A moment bootstrap for the Kondo lattice model on the chain at n = 1/2

Spin-½ electrons move on an infinite one-dimensional lattice. Each site i also has a localized spin ½, labelled i′. The bonds are j–(j+1). Each site has two bonds.

  H = −Σ_bonds t T_ij + Σ_sites J_K S_i·S_i′,

with T_ij = Σ_σ (c†_iσ c_jσ + h.c.), n_i = n_i↑ + n_i↓ and S_i the spin at i. Here t = 1 and J_K = 4. There are n = 1/2 electrons per site, and e is the ground-state energy per site. Which families of operators raise the lower bound on e most?

Bounds on e are rounded outwards (lower ones down, upper ones up). Gaps and percentages come from the rounded bounds.

For any operators O_a, the matrix ⟨O_a† O_b⟩ is positive semidefinite. The expectation values (moments) of a ground state averaged over the symmetries of H obey this. So the least energy of all symmetric moments that do, and that have the given density, is a lower bound, which a sum of squares certifies. The equation of motion
  [c_1↑, H] = −[c_0↑ + c_2↑] + 2(S_1′·σ c_1)↑
suggests which O to try, with σ the Pauli matrices.

Positive density matrices on single bonds, kept throughout, give e ≥ −2.23206. At that optimum the amplitudes g = ⟨c†_i↑ c_j↑⟩ around the unprimed orbital of a site have Σg² = 2 × 0.217² ≈ 0.094, within Pauli's limit ⟨n↑⟩(1 − ⟨n↑⟩) = 0.250 × 0.750 ≈ 0.188. Operators are taken from windows: those of radius 0 to 5, counted in bonds, around the site 0 hold 1, 3, 5, 7, 9 and 11 sites. Taking as O every c_i and c†_i in the largest window gains nothing at this precision. That optimum has Σg² = 2 × 0.217² ≈ 0.094. The orbital is empty, spin up, spin down or doubly occupied with probabilities 0.500, 0.250, 0.250 and 0, for which Cauchy–Schwarz allows 0.250(√0.500 + √0)² ≈ 0.125. Adding b_iσ = (2n_i,−σ − 1)c_iσ and S_i′ c_i gives −2.01623. With windows of radius 0, 1, 2, 3 and 5 this bound is −2.23206, −2.04083, −2.02123, −2.01779 and −2.01623.

Upper bounds come from trial states. Uncorrelated sites, filled at random so as to minimize just the on-site terms, have energy −1.5. A Fermi sea among frozen local spins (hardly any net spin) gives e ≤ −1.16491. Matrix-product states of bond dimension 16, 40 and 100 give e ≤ −1.93987, −1.94099 and −1.94109, the last with Sᶻ = 1/4 per cell. A gap is the distance from a lower bound to −1.94109, relative to the energy −1.5 + 1.94109 = 0.44109 gained over the uncorrelated sites.

Each round now tries every remaining family and keeps the best. One-site operators fill the window of radius 4, and the others that of radius 3, which has 6 bonds. Here a pair i, j is a bond; a triple i, j, k is any three connected sites; l is two bonds from i; ñ_i = n_i − 1. Adjoints and all spin components are included, and an index may be primed. A ground state also has ⟨[H, O]⟩ = 0, which is tried for number-conserving O of low degree whose equation needs no new moments. Trials above a size limit were skipped. Each entry is the rise of the rounded lower bound, in percent of the distance 0.07514 from −2.01623 to the upper bound, and 0 stands for anything under 0.05.
family | new moments at first | round 1 | round 2 | round 3 | round 4 | round 5 | round 6
{n_i, n_i², S_i S_i′, S_i, c†_i c_j} | 132 | 0 | 0.8 | 0.2 | 0.2 | 0.7 | 0.2
{c_i c_i, c_i c_j} | 23 | 0 | 0 | 0 | 0 | 0 | 0
ñ_i c_j | 58 | 11.7 | 6.9 | 4.5 | kept | kept | kept
S_i c_j | 206 | 28.5 | kept | kept | kept | kept | kept
c†_i c_j c_j | 58 | 4.0 | 9.3 | 2.4 | 1.8 | 3.6 | kept
S_i S_j | 133 | 0 | 0 | 0 | 0 | 0 | 0
S_i b_j | 206 | 23.0 | 11.9 | kept | kept | kept | kept
c†_i c_j c_k | 236 | 1.7 | 3.6 | 2.6 | 4.1 | kept | kept
ñ_i ñ_j c_k | 123 | 0 | 0 | 0 | 0.5 | 0.6 | not tried
c_i c_j c_k | 25 | 0 | 0 | 0 | 0.1 | 0.2 | 0.2
S_i S_l | 111 | 0 | 0.1 | 0 | 0 | 0 | 0
⟨[H, O]⟩ = 0 | 0 | no equations | 0.1 | 0 | 0.1 | 1.2 | 1.5
Once S_i c_j is in, the gain from c†_i c_j c_j grows from 4.0% to 9.3%. Once S_i c_j is in, the gain from c†_i c_j c_k grows from 1.7% to 3.6%. Most of what c†_i c_j c_j offered in round 2 is also supplied by S_i b_j.

In the ladder each row adds to those above it. The last columns are some uncertified means at one optimum. Sums and limits use their unrounded values.
added | moments | largest matrix | seconds for this solve alone | lower bound | gap | S_i·S_i′ | T_ij | Σg² | its Cauchy–Schwarz limit
bonds only | 36 | 10 | <0.1 | −2.23206 | 66% | −0.342 | 0.866 | 0.094 | 0.125
c_i | 45 | 11 | <0.1 | −2.23206 | 66% | −0.342 | 0.866 | 0.094 | 0.125
{b_i, S_i′ c_i} | 99 | 33 | <0.1 | −2.01623 | 17% | −0.355 | 0.598 | 0.045 | 0.131
S_i c_j | 305 | 57 | 0.4 | −1.99478 | 12% | −0.355 | 0.576 | 0.041 | 0.131
S_i b_j | 641 | 81 | 1 | −1.98581 | 10% | −0.353 | 0.572 | 0.041 | 0.133
ñ_i c_j | 769 | 93 | 2 | −1.98243 | 9.4% | −0.353 | 0.572 | 0.041 | 0.138
c†_i c_j c_k | 1290 | 123 | 5 | −1.97935 | 8.7% | −0.352 | 0.571 | 0.041 | 0.140
c†_i c_j c_j | 1460 | 135 | 8 | −1.97663 | 8.1% | −0.352 | 0.569 | 0.040 | 0.141
⟨[H, O]⟩ = 0 | 1460 | 135 | 8 | −1.97548 | 7.8% | −0.354 | 0.558 | 0.039 | 0.140

From the bound −1.97548 after round 6, leaving out {b_i, S_i′ c_i} costs 0.07298; c_i costs 0.02407; S_i c_j costs 0.00958; ñ_i c_j costs 0.00573; c†_i c_j c_k costs 0.00367; S_i b_j costs 0.00303; c†_i c_j c_j costs 0.00295; ⟨[H, O]⟩ = 0 costs 0.00115.

The gap 0.03439 of the best bound splits among the terms of H by the difference of their uncertified means:
term | coefficient per site | mean in the bound | in the best trial state | part of the gap
S_i·S_i′ | 4 | −0.35428 | −0.35185 | 0.0097
T_ij | −1 | 0.55835 | 0.53370 | 0.0247

Result: −1.97548 ≤ e ≤ −1.94109, a gap of 7.8%.